Grand potential of free fermions on the corner-sharing octahedral lattice with two types of bond at T = 1

The infinite corner-sharing octahedral lattice has sites A, B and C in each cell (r₁,r₂,r₃). With a bare letter meaning cell 0, the bonds of type 1 are the translates of A–B(−1,0,0), A–B(0,0,−1), A–C(0,−1,0), A–C(0,0,−1), B–C(1,0,0) and B–C(0,−1,0); those of type 2 are the translates of A–B, A–B(−1,0,−1), A–C, A–C(0,−1,−1), B–C and B–C(1,−1,0). Spinless fermions hop with the one-particle matrix h, whose elements are −2 on type 1 and −1 on type 2, with site energies 2 on A and 0 on B, C measured from the chemical potential. With Boltzmann's constant 1, bound W = 1/3 − T ln 2 − Ω, where Ω is the grand potential per site.

Bounds are rounded outwards (lower ones down, upper ones up), and the gaps between them come from the printed numbers.

Over h's eigenvalues ε, Ω = ⟨ε⟩/2 − T⟨ln 2cosh(ε/2T)⟩. So W is the mean of g(x) = ln cosh((1/2)√x) over the spectrum of x = h². As a sum of T ln(1 + x/ν²) over Matsubara frequencies ν, g has derivatives of alternating sign. The absolute entries of h map the site weights (7, 6, 6) to (86, 78, 78), at most 13 times as much, so x ≤ 169.

Summing the squares in a row of hᵏ gives the diagonal of h²ᵏ.
At A, h²: 5×2² + 4×1² = 24; h⁴: 24² + 2×8² + 12×4² + 4×3² + 8×2² + 8×1² = 972; h⁶: 4×84² + 4×57² + 36² + 8×20² + 12×16² + 8×14² + 4×12² + 10×10² + 12×8² + 4×6² + 16×4² + 8×2² + 12×1² = 53144.
At B and C, h²: 4×2² + 4×1² = 20; h⁴: 20² + 2×8² + 2×5² + 14×4² + 2×3² + 8×2² + 8×1² = 860; h⁶: 2×84² + 2×76² + 2×57² + 2×53² + 32² + 2×28² + 12×20² + 14×16² + 8×14² + 12×10² + 16×8² + 14×4² + 8×2² + 12×1² = 52816.

For k = 0, 1, …, the moments mₖ = ⟨xᵏ⟩ begin 1, 64/3, 2692/3, 158776/3, 11882804/3, 346378528, 99944550976/3. The means of (169 − x)xᵏ begin 443/3, 2708, 98724, 14950340/3, 969058292/3, 75669362720/3.

A Gauss, Radau or Lobatto rule replaces the spectrum by a few weighted nodes with the same moments up to order K, fixing none, one or both ends of x's range as nodes. The others are the roots of a polynomial that is orthogonal under the weight which vanishes at those ends. The rule integrates a Hermite interpolant of g, whose remainder has one sign, so rules with a node at 0 give lower bounds and the others upper bounds.
K = 1: Lobatto gives (443/507) g(0) + (64/507) g(169), so W ≥ 0.733.
   Gauss gives g(64/3), so W ≤ 1.627.
K = 2: Radau gives (995/2019) g(0) + 0.5072 g(673/16), so W ≥ 1.293.
   Radau gives 0.9801 g(8124/443) + 0.01988 g(169) ≈ 1.4327 + 0.1154, so W ≤ 1.549.
K = 3: Lobatto gives 0.43424 g(0) + 0.56042 g(36.46) + 0.0053392 g(169) ≈ 0 + 1.3048 + 0.0310, so W ≥ 1.335.
   Gauss, from the roots of 199x² − 15202x + 145740, gives 0.8128 g(11.24) + 0.1872 g(65.15) ≈ 0.827 + 0.626, so W ≤ 1.453.
K = 4: Radau, from the roots of 182175x² − 20817154x + 423668137, gives 0.3376 g(0) + 0.60063 g(26.50) + 0.061743 g(87.77) ≈ 0 + 1.133 + 0.246, so W ≥ 1.379.
   Radau, from the roots of x² − 64.672x + 517.43, gives 0.74415 g(9.3537) + 0.2539 g(55.32) + 0.001934 g(169) ≈ 0.6563 + 0.7684 + 0.0112, so W ≤ 1.436.

Gaps are relative to the last row's midpoint, W ≈ 1.40, and some odd K are skipped.
K | W ≥ | W ≤ | gap/W
5 | 1.386 | 1.414 | 2.0%
6 | 1.396 | 1.410 | 1.0%
7 | 1.3980 | 1.4051 | 0.51%
8 | 1.4004 | 1.4042 | 0.27%
10 | 1.4015 | 1.4026 | 0.079%
12 | 1.40184 | 1.40214 | 0.021%
14 | 1.401923 | 1.402010 | 0.0062%
These rules and 14 exact moments took 0.5 s. The high-temperature series begins with about 2.6667 − 4.6736 + 18.377 − 104.38 ≈ −88.01, with growing terms. At K = 8, knowing only x ≤ 338 gives W ≤ 1.4047, and having no ceiling W ≤ 1.4051, which multiply the gap by 1.1 and 1.2.

Now reverse the hopping's sign on the A–B(0,0,−1) and A–C(0,−1,0) bonds.
At A, h²: 5×2² + 4×1² = 24; h⁴: 24² + 2×8² + 2×5² + 10×4² + 2×3² + 8×2² + 8×1² = 972; h⁶: 100² + 4×80² + 2×49² + 4×24² + 2×20² + 2×18² + 2×17² + 6×16² + 6×12² + 2×10² + 16×8² + 8×6² + 16×4² + 18×2² + 12×1² = 48984.
At B and C, h²: 4×2² + 4×1² = 20; h⁴: 20² + 8² + 5² + 15×4² + 3×3² + 8×2² + 8×1² = 796; h⁶: 84² + 2×80² + 68² + 2×53² + 49² + 32² + 2×20² + 18² + 17² + 8×16² + 9×12² + 3×10² + 16×8² + 9×6² + 13×4² + 15×2² + 12×1² = 40208.
The moments become 1, 64/3, 2564/3, 129400/3, 2577852, 522669344/3, …, first differing at m₂. With the same K for both models, it takes K = 7 to prove that this raises Ω, by W ≤ 1.3946 against the old bound, W ≥ 1.3980.